Casimir bounds for Ni₅ as a centred tetrahedron

All 5 sites are Ni²⁺ (s = 1). H = Σ J Sᵢ·Sⱼ over 10 bonds (model values, cm⁻¹):
J = 4 on 1–2, 1–3, 1–4, 2–3, 2–4, 3–4
J = −4 on 1–5, 2–5, 3–5, 4–5
Bound E₀, the lowest of its 243 energies, by splitting H into solvable pieces.

Bounds are rounded outwards (lower ones down, upper ones up). Gaps come from the printed bounds.

If H is a sum of pieces, E₀ is at least the sum of their lowest eigenvalues. S(A) sums the spins on the sites A, so S(A)² = Σ s(s+1) + 2Σ Sᵢ·Sⱼ. Two such spins of sizes a and b, coupled to c (written a ⊗ b → c), have S(A)·S(B) = [c(c+1) − a(a+1) − b(b+1)]/2. Images are under the 24 symmetries generated by (3 4), (1 2) and (2 3).

Minimizing each bond, E₀ ≥ −6×4×1×(1 + 1) − 4×4×1×1 = −64. That would need S₁·S(2,3,4) = −3×2 = −6, below its minimum −4.

A star is a site with some of its neighbours. A linear program shares the couplings among stars:
  2 S₁·S(2,3,4) ≥ −2×1×(3 + 1) = −8; likewise S₂·S(1,3,4), S₃·S(1,2,4) and S₄·S(1,2,3)
  −4 S₁·S₅ ≥ −4×1×1 = −4; likewise S₂·S₅, S₃·S₅ and S₄·S₅
Pairs in several pieces get their full J: 2×2 = 4 on 1–2 (and pairs equivalent by symmetry). So E₀ ≥ −4×8 − 4×4 = −48. No weights do better: ⟨Sᵢ·Sⱼ⟩ = −4/3 on 1–2, 1–3, 1–4, 2–3, 2–4, 3–4; 1 on 1–5, 2–5, 3–5, 4–5 obeys all such inequalities at this energy. But it makes S(1,2,3,4)² = 8 + 2×(−6×4/3) = −8, below its minimum 0.

Adding cliques:
  2 S(1,2,3,4)² ≥ 0
  −4 S₁·S₅ ≥ −4×1×1 = −4; likewise S₂·S₅, S₃·S₅ and S₄·S₅
Subtract the squares' s(s+1) terms, 8×2 = 16. So E₀ ≥ −4×4 − 16 = −32. Bicliques such as S(1,2)·S(3,4,5) gain nothing.

S(A)², S(B)² and S(A)·S(B) commute, so mixed pieces are solvable too, bonded or not:
  −4 S₅·S(1,2,3,4) + 2 S(1,2,3,4)² is least at 1 ⊗ 1 → 2: −4×1 + 2×2 = 0
Subtract the squares' s(s+1) terms, 8×2 = 16. So E₀ ≥ −16.

Any state's mean energy bounds E₀ from above. A collinear state with 2 down frustrates 1–3, 1–4, 2–5, 3–4 and gives −6×4 + 4×4 = −8. In a coupled state Sᵢ acts as gᵢS(A) (projection theorem), with g = 1 at first. Joining A to B adds the energy K times the product S(A)·S(B), where K = Σ J gᵢgⱼ over the bonds between them:
  S₂ with S₃, 1 ⊗ 1 → 0: product (0 − 2 − 2)/2 = −2, K = 4, energy −8.
  S₁ with S₄, 1 ⊗ 1 → 0: product (0 − 2 − 2)/2 = −2, K = 4, energy −8.
So E₀ ≤ −2×8 = −16, with S = 1 carried by S₅.

method | certified E₀ | relative gap to −16.000
10 bonds | ≥ −64.000 | 300%
+ 55 stars | ≥ −48.000 | 200%
+ 16 cliques | ≥ −32.000 | 100%
+ 25 bicliques | ≥ −32.000 | 100%
1 piece as above | ≥ −16.000 | 0
SDP, ⟨O†O⟩ ≥ 0 for O linear in the spins (2 moments, <0.1 s) | ≥ −20.001 | 25%
SDP, O quadratic (9 moments, <0.1 s) | ≥ −16.501 | 3.1%
collinear | ≤ −8.000 | 50%
coupled | ≤ −16.000 | 0

The bounds meet: E₀ = −16 cm⁻¹ exactly, and the coupled state minimizes every piece of the last split at once.